The best shape of cluster for the t–J model on the dice lattice at n = 1/2

Spin-½ electrons move on an infinite two-dimensional lattice with sites A, B and C in each cell, and the operators c are projected so that no site is doubly occupied. Each cell's bonds, with the far end's cell offset in brackets, are A–B, B–A(1,0), C–A(1,0), B–A(0,1), C–A(0,1), C–A(1,1). Coordination numbers are 6 for A, and 3 for B and C.

  H = Σ_bonds [−t T_ij + J(S_i·S_j − (1/4) n_i n_j)],

with T_ij = Σ_σ (c†_iσ c_jσ + h.c.), n_i = n_i↑ + n_i↓ and S_i the spin at i. Here t = 1 and J = 2. There are n = 1/2 electrons per site, or 3/2 per cell, and e is the ground-state energy per site.

Which of these clusters of five sites gives the highest lower bound on e? Sites are named by position, so B10 is site B of cell (1,0).
  (a) A00 B00 A01 B01 A10
  (b) A00 B00 C00 A01 B01
  (c) A01 B01 A10 B10 A11
  (d) B00 C00 A01 B10 A11
  (e) B01 C01 C10 A11 B11
  (f) A00 B00 C00 A01 A10
  (g) B00 C00 A01 B01 A10

Bounds are rounded outwards (lower ones down, upper ones up). Gaps come from the printed numbers.

Averaging a ground state over the lattice's symmetries keeps its energy and gives equivalent terms equal means. The equivalent sites are B ~ C. So if a cluster operator h has the same total coefficient, for each type of term, as one cell of H − μ Σ n_i, then 3e − 1.5μ = ⟨h⟩, which is at least the lowest level λ of h over all sectors of particle number and Sᶻ. Each bound has its own best μ, and a cluster's means refer to a mixture of the lowest states of h with the right density. A cell has six bonds, so with the sites numbered as listed, equal weights are:
cluster | bonds | shape | weight of a bond | of a site (A, B)
(a) | 12 23 25 34 | tree | 3/2 | 1/3, 1
(b) | 12 24 34 45 | tree | 3/2 | 1/2, 2/3
(c) | 12 25 34 45 | path | 3/2 | 1/3, 1
(d) | 13 23 25 45 | path | 3/2 | 1/2, 2/3
(e) | 14 24 34 45 | star | 3/2 | 1, 1/2
(f) | 12 24 25 34 35 | 4-ring, one dangling site | 6/5 | 1/3, 1
(g) | 13 15 23 25 34 | 4-ring, one dangling site | 6/5 | 1/2, 2/3

Upper bounds come from trial states. Uncorrelated sites, filled at random, have energy −0.25. A Fermi sea with one fixed spin direction on each site in a tripled cell (a net spin of 0.03 per site, densities that differ by up to 0.89 on equivalent sites) gives e ≤ −0.9829. Separate strips holding 8/9 of the bonds, in matrix-product states of bond dimension 120, give e ≤ −1.2478. Large domains of trial states with densities 1/3 and 1 give e ≤ −1.2493. A gap is the distance from a lower bound to −1.2493, relative to the energy −0.25 + 1.2493 = 0.9993 gained over the uncorrelated sites.

Each bound is at its best μ. N lists the particle numbers in one optimal mixture, with uncertified probabilities.
cluster | equal weights | optimized weights | gap | N | seconds
(a) | −1.9856 | −1.8456 | 60% | 2 (0.432), 3 (0.567), others (0.001) | 0.2
(b) | −2.0217 | −1.8939 | 65% | 2 (0.44), 3 (0.56) | 0.1
(c) | −1.9477 | −1.9264 | 68% | 2 (0.29), 3 (0.71) | 0.1
(d) | −2.0038 | −1.9336 | 68% | 2 (0.45), 3 (0.54), 4 (0.01) | 0.1
(e) | −1.8897 | −1.8897 | 64% | 2 (0.90), 5 (0.10) | <0.1
(f) | −1.8606 | −1.7985 | 55% | 2 (0.538), 3 (0.386), 4 (0.076) | 0.1
(g) | −1.9358 | −1.8413 | 59% | 2 (0.55), 3 (0.35), 4 (0.10) | <0.1

Cluster (f) is best either way. Here a cluster with more bonds always gives the better optimized bound. Reweighting helps (a) most, by 0.1400.

The weights of (d), at μ = −2.66, round to
  h = −2.07(T_13 + T_45)/2 − 3.93(T_23 + T_25)/2 + 4.11(S_1·S_3 + S_4·S_5)/2 + 7.89(S_2·S_3 + S_2·S_5)/2 − 0.65(n_1 n_3 + n_4 n_5)/2 − 2.35(n_2 n_3 + n_2 n_5)/2 + 2.66(n_3 + n_5)/2 + 1.3(n_1 + n_4)/2 + 4.02 n_2.
With 0, 1, 2, … electrons the lowest levels are about 0.00, −0.92, −1.810, −1.811, −1.813, −0.63. The proved minimum gives e ≥ [−1.8129 − 2.66 × 1.5]/3 = −1.9343. A separate certificate, not shown, has less rounded coefficients, and its own minimum over all particle numbers gives −1.9336.

The weights of (g), at μ = −1.86, round to
  h = −2.61(T_13 + T_23)/2 − 1.72(T_15 + T_25)/2 − 1.67 T_34 + 6.03(S_1·S_3 + S_2·S_3)/2 + 3.61(S_1·S_5 + S_2·S_5)/2 + 2.36 S_3·S_4 − 1.45(n_1 n_3 + n_2 n_3)/2 + 0.14(n_1 n_5 + n_2 n_5)/2 − 1.69 n_3 n_4 + 2.05 n_3 − 0.19 n_5 + 2.48(n_1 + n_2)/2 + 1.24 n_4.
The levels are about 0.00, −1.40, −2.733, −2.735, −2.734, −2.62. The proved minimum gives e ≥ [−2.7355 − 1.86 × 1.5]/3 ≥ −1.8419. A separate certificate with less rounded coefficients gives −1.8413.

For (f), at μ = −1.82, h is the sum over rows of the coefficient times the average of the operators.
operators | equal share | mean at equal shares (uncertified) | optimized coefficient, rounded
T_ij, total −6:
  T_12 | 1/5 | 0.57 | −1.77
  T_24, T_25 | 2/5 | 0.53 | −2.55
  T_34, T_35 | 2/5 | 0.46 | −1.68
S_i·S_j, total 12:
  S_1·S_2 | 1/5 | −0.04 | 3.42
  S_2·S_4, S_2·S_5 | 2/5 | −0.18 | 6.31
  S_3·S_4, S_3·S_5 | 2/5 | −0.17 | 2.27
n_i n_j, total −3:
  n_1 n_2 | 1/5 | 0.05 | −1.39
  n_2 n_4, n_2 n_5 | 2/5 | 0.30 | −1.84
  n_3 n_4, n_3 n_5 | 2/5 | 0.30 | 0.23
n_i on A, total 1.82:
  n_1 | 1/3 | 0.22 | 0.87
  n_4, n_5 | 2/3 | 0.62 | 0.95
n_i on B and C, total 3.64:
  n_2 | 1/2 | 0.54 | 3.69
  n_3 | 1/2 | 0.47 | −0.05
The levels are about 0.00, −1.42, −2.666, −2.666, −2.660, −2.633. The proved minimum gives e ≥ [−2.6661 − 1.82 × 1.5]/3 = −1.7987. A separate certificate with less rounded coefficients gives −1.7985. Equal weights let ⟨n_4⟩ exceed ⟨n_1⟩ by 0.40, and the optimum brings both to about 0.52.

The gap 0.5492 of (f) splits among the terms of H by the difference of their uncertified means:
term | coefficient per site | mean in the bound | in the best trial state | part of the gap
T_ij | −2 | 0.5714 | 0.2649 | 0.613
S_i·S_j | 4 | −0.1135 | −0.0984 | 0.060
n_i n_j | −1 | 0.2018 | 0.3262 | −0.124

Two shapes can share H, each adding its own λ. Pairing (f) with (e) gives −1.7954, and pairing it with (a), (b), (c), (d) or (g) gains nothing at this precision.

Result: −1.7954 ≤ e ≤ −1.2493, a gap of 55%. The lower bound comes from pairing (f) with (e), by a separate certificate that is not shown. The best single-domain mean-field energy found, −0.9829, is too high by 0.2664 to 0.8125.

With J set to zero, the optimized bounds become (a) −1.2735, (b) −1.2735, (c) −1.3334, (d) −1.3334, (e) −1.1727, (f) −1.2434 and (g) −1.2425, so now (e) is best.